The fourth S° level of three bosons on a centre of charge 4, by projecting the repulsion

Three identical spinless bosons of unit mass and charge −1 move around a fixed charge Z = 4. In the continuum and in atomic units, H = Σᵢ(pᵢ²/2 − 4/rᵢ) + Σᵢ<ⱼ 1/rᵢⱼ. The sector S° has L = 0 and odd parity, with multiplets at E₁ ≤ E₂ ≤ …. Enclose E₄.

Bounds and ranges are rounded outwards (lower ends down, upper ends up), with levels without repulsion and the blocks' levels rounded down. The shares kept and each step's gap come from the printed numbers.

Without repulsion the orbitals lie at −8/n², and S° begins with 2p3p4p and 2p3d4d at −3.388889; 2p3p5p and 2p3d5d at −3.208889; 2p3p6p and 2p3d6d at −3.111112. So E₄ ≥ −3.208889. As Z → ∞ the fourth level becomes 96.5% 2p3d5d and 3.5% 2p3p5p. The hydrogenic Slater integrals of 2p3d5d, in units of Z, are F⁰ = 207677/1953125, F² = 14502/390625, G¹ = 0.03737, G³ = 0.02180 for 2p3d; F⁰ = 0.03881, F² = 0.006179, G¹ = 0.005496, G³ = 0.003455 for 2p5d; F⁰ = 0.03545, F² = 0.008320, F⁴ = 0.004077, G⁰ = 0.001784, G² = 0.002837, G⁴ = 0.002446 for 3d5d.

For a projector P on pair functions, Cauchy–Schwarz gives 1/r₁₂ ≥ P(P r₁₂ P)⁻¹P (Bazley). With a single function this replaces ⟨1/r₁₂⟩ by 1/⟨r₁₂⟩. At Z = 4 the three pairs of 2p3d5d S° are:
pair | number | ⟨1/r₁₂⟩ | ⟨r₁₂⟩ | share kept
2p3d D° | 1 | F⁰ − F²/5 − G¹/5 + 3G³/35 = 0.3732 | 3.038 | 88%
2p5d D° | 1 | F⁰ − F²/5 − G¹/5 + 3G³/35 = 0.1471 | 8.748 | 78%
3d5d Pᵉ | 1 | F⁰ + F²/7 − 4F⁴/21 − G⁰ − G²/7 + 4G⁴/21 = 0.1366 | 9.007 | 81%
Summed over pairs, that keeps 0.555 of a repulsion of 0.657. With 2p3p5p mixed in, the first-order repulsion is 0.16493Z = 0.660.

Let P cover all pairs from 2p–5p, 3d–5d, so that a boson outside this set feels no repulsion. Lower all omitted orbitals of each l to the first of them, written for instance ≥4f (Fox). This comparison Hamiltonian splits into blocks. The inner block, with all three in the set, has 16 states, starting at −2.782943, −2.711057, −2.658923 and −2.577420. The others have infinitely degenerate levels. Here are the lowest few, one for each symmetry of the core, which is named by its largest component:
2p + ≥4f, ≥4f: −2.000000 − 8/16 − 8/16 ≥ −3.000000
2p3p Pᵉ + ≥6p: −2.592354 − 8/36 ≥ −2.814577
2p3d D° + ≥6d: −2.552506 − 8/36 ≥ −2.774729
3d4d Fᵉ + ≥4f: −1.221615 − 8/16 ≥ −1.721615
The first undercuts −2.577420, so E₄ ≥ −3.000000.

Next we add hydrogenic shells or compact orbitals r^(l+j) exp(−2.4r), j = 0, 1, …, whose one-boson levels are also replaced by lower bounds. Compact (1,1) means one s and one p in all. At each step E₄ lies above the lesser of the two block columns, and below full CI in the same orbitals, all verified in interval arithmetic. Gaps are relative to 0.554208, the best CI energy's rise above −3.208889, and times leave out the integrals and the other moves.
step | added | states | inner block's fourth level | lowest other block | CI | gap | seconds | other moves tried, and their gaps
1 | 2p–5p, 3d–5d | 16 | −2.577420 | 2p + ≥4f, ≥4f at −3.000000 | −2.479244 | 94% | 0.09 | –
2 | 6p–7p, 6d, 4f | 62 | −2.660512 | Pᵉ + ≥8p at −2.716348 | −2.647970 | 12% | 0.04 | –
3 | 8p–9p, 7d–8d | 191 | −2.662171 | Pᵉ + ≥10p at −2.670828 | −2.652764 | 3.3% | 0.09 | –
4 | 10p | 234 | −2.662095 | Pᵉ + ≥11p at −2.656870 | −2.652818 | 1.7% | 0.1 | compact (1,1): 2.8%
5 | compact (1,1) | 285 | −2.660016 | Pᵉ + ≥11p at −2.654829 | −2.653332 | 1.2% | 0.1 | 11p, 9d: 1.6%
6 | compact (2,2,1) | 417 | −2.656114 | Pᵉ + ≥11p at −2.651151 | −2.654324 | 0.32% | 0.1 | 11p, 9d: 1.2%
7 | compact (3,3,2,1) | 624 | −2.655286 | Pᵉ + ≥11p at −2.650568 | −2.654589 | 0.13% | 0.2 | 11p, 9d: 0.32%; 5f: 0.31%
8 | compact (5,4,3,2) | 902 | −2.654926 | Pᵉ + ≥11p at −2.650259 | −2.654654 | 0.049% | 0.2 | 11p, 9d: 0.12%; 5f: 0.11%
9 | compact (7,6,5,4,3) | 1940 | −2.654780 | Pᵉ + ≥11p at −2.650154 | −2.654679 | 0.018% | 0.4 | 11p, 9d: 0.049%; 5f: 0.045%
10 | 5f | 2116 | −2.654767 | Pᵉ + ≥11p at −2.650153 | −2.654681 | 0.016% | 0.4 | 11p, 9d: 0.018%
Step 2 moves the limiting block's ≥4f to ≥5f for two bosons, worth 8(1/16 − 1/25 + 1/16 − 1/25) = 0.360, and the bound, now set by Pᵉ + ≥8p, gains 0.283652. Step 3 moves the limiting block's ≥8p to ≥10p, worth 8(1/64 − 1/100) = 0.0450, and the bound, now set by Pᵉ + ≥10p, gains 0.045520. Thus −2.654767 ≤ E₄ ≤ −2.654681, from step 10.

These diagnostics are uncertified, and use unrounded values. The last CI state's repulsion of 0.403 comes mainly from the pair symmetries below. The fourth column is the share that the projection misses in each step's own CI state. The last is how far the fourth inner level, whichever state that then is, falls if this symmetry's repulsion is dropped.
symmetry | pairs | repulsion | missed at steps 1–10 | fall
Pᵉ | 2.93 | 0.389 | 14%, 2.7%, 2.1%, 2.1%, 1.3%, 0.22%, 0.13%, 0.046%, 0.017%, 0.015% | 0.397
D° | 0.07 | 0.0149 | 12%, 2.7%, 2.4%, 2.3%, 2.2%, 1.4%, 0.36%, 0.25%, 0.081%, 0.043% | 0.332
In all 6.3×10⁻⁵ is missed, 90% of it in Pᵉ pairs, against a last gap of 0.000086. Traces aside, the CI state (in brackets, the inner block's) has 2.928 (2.927) p and 0.072 (0.073) d bosons, and in unscreened orbitals it includes 65% (65%) 2p3p7p, 13% (13%) 2p3p8p, 8.4% (8.4%) 2p3p5p and 3.7% (3.7%) 2p3p4p. At Z = 4 these occupations aren't those of 2p3d5d, the leading configuration at large Z.

Only a core of unnatural parity couples with a free boson to S°. The S° continuum starts at the lowest Pᵉ level of two bosons, which a separate calculation puts in [−2.583995, −2.583994]. So E₄ is bound by 0.070686 to 0.070773. Step 10's other eigenvalues put E₁ in [−2.771939, −2.771841], E₂ in [−2.697240, −2.696872] and E₃ in [−2.689054, −2.688772]. With the inner block's next level in place of its fourth, the lower bound on E₅ first clears −2.654681 at step 6, with −2.651151, and reaches −2.650153 at step 10, which proves E₅ − E₄ ≥ 0.004528.

Beyond first order, Δ = E₄ + (361/1800)Z² − 0.16493Z lies in [−0.105599, −0.105512]. Projection and CI at other charges give:
Z = 6 (2p–8p, 3d–8d, 4f–5f + 25 compact): E₄ in [−6.31633, −6.31546], Δ in [−0.08591, −0.08504]
Z = 10 (2p–10p, 3d–10d, 4f–5f + 25 compact): E₄ in [−18.4911, −18.4895], Δ in [−0.0849, −0.0832]